Proving the ground-state spin of a seven-site cluster with 11 bonds as a hopping varies

The seven sites have one orbital each, and the 11 bonds are 1–2–3–4–5–6, 1–4, 1–5, 1–6, 2–4, 2–5 and 3–7. The Hamiltonian is H = −t Σ hᵢⱼ + U Σ nᵢ↑nᵢ↓, where hᵢⱼ = Σσ (c†ᵢσ cⱼσ + h.c.) hops along a bond. Here t = −1 and U = 4, so energies are in units of |t|.

Let H(λ) be this Hamiltonian with the hopping on 1–2, 1–4, 2–5 and 4–5 multiplied by λ. E(S) is the finite model's lowest energy with four electrons and total spin S. Which spin is lowest at each point of 0.8 ≤ λ ≤ 1.6?

Lower bounds are rounded down, intervals where the spin is proved are rounded inwards, and those that contain a crossing outwards. Percentages come from the printed intervals.

Values on a grid prove nothing in between, but each E is a minimum of functions linear in λ, and so is concave. It therefore lies above the chord through any two lower bounds, between their points, and below the straight line ⟨H(λ)⟩ of any one trial state, whose slope is that state's hopping energy on the scaled bonds per unit λ. The lower bounds below come from verified Cholesky factorizations (the numbers of multiplets are 196 for S = 0 and 210 for S = 1; 0.2 s in all), and the lines from the lowest state at each point, rounded upwards.

λ | E(0) ≥ | line above E(0) | E(1) ≥ | line above E(1) | other spins ≥
0.8 | −4.9740 | −4.0022 − 1.2146λ | −5.0233 | −3.9447 − 1.3481λ | −4.8837
1 | −5.2596 | −3.0835 − 2.1759λ | −5.3176 | −3.7291 − 1.5884λ | −5.0982
1.1 | −5.4825 | −2.9729 − 2.2813λ | −5.4819 | −3.6166 − 1.6956λ | −5.2191
1.2 | −5.7157 | −2.8576 − 2.3816λ | −5.6772 | −2.8212 − 2.3799λ | −5.3481
1.6 | −6.7425 | −2.3544 − 2.7425λ | −6.7068 | −2.2975 − 2.7557λ | −5.9284

The lines above E(0) from λ = 1.2 and 1.6 meet at λ ≈ 1.39429, at a height of −6.1782. The nearest rival chord, under E(1), is at −6.1773 there and clears both ends too, so S = 0 on that whole interval. Between λ = 1 and 1.1, the chord under E(0) minus the line −3.7291 − 1.5884λ above E(1) goes from 0.0579 to −0.00616, which gives S = 1 from 1 up to 1.090. Between λ = 1.2 and 1.1, the chord under E(1) minus the line −2.8576 − 2.3816λ above E(0) goes from 0.03832 to −0.00454, which gives S = 0 from 1.2 down to 1.111. The points were chosen one at a time, each near the middle of a long stretch that was still open. Using every interval's chords and the lines from its two ends, they decide this much:

point added | proved | share of the range left open
0.8 and 1.6 | S = 1 on (0.8, 0.857); S = 0 on (1.545, 1.6) | 86%
1.2 | S = 1 on (0.8, 0.897); S = 0 on (1.149, 1.6) | 32%
1 | S = 1 on (0.8, 1.083); S = 0 on (1.135, 1.6) | 6.5%
1.1 | S = 1 on (0.8, 1.0986); S = 0 on (1.0994, 1.6) | 0.10%

The triplet and the singlet cross somewhere in 1.0986 ≤ λ ≤ 1.0994. At λ = 1.1 their lines' slopes are −1.6956 and −2.2813, so raising λ favours the singlet.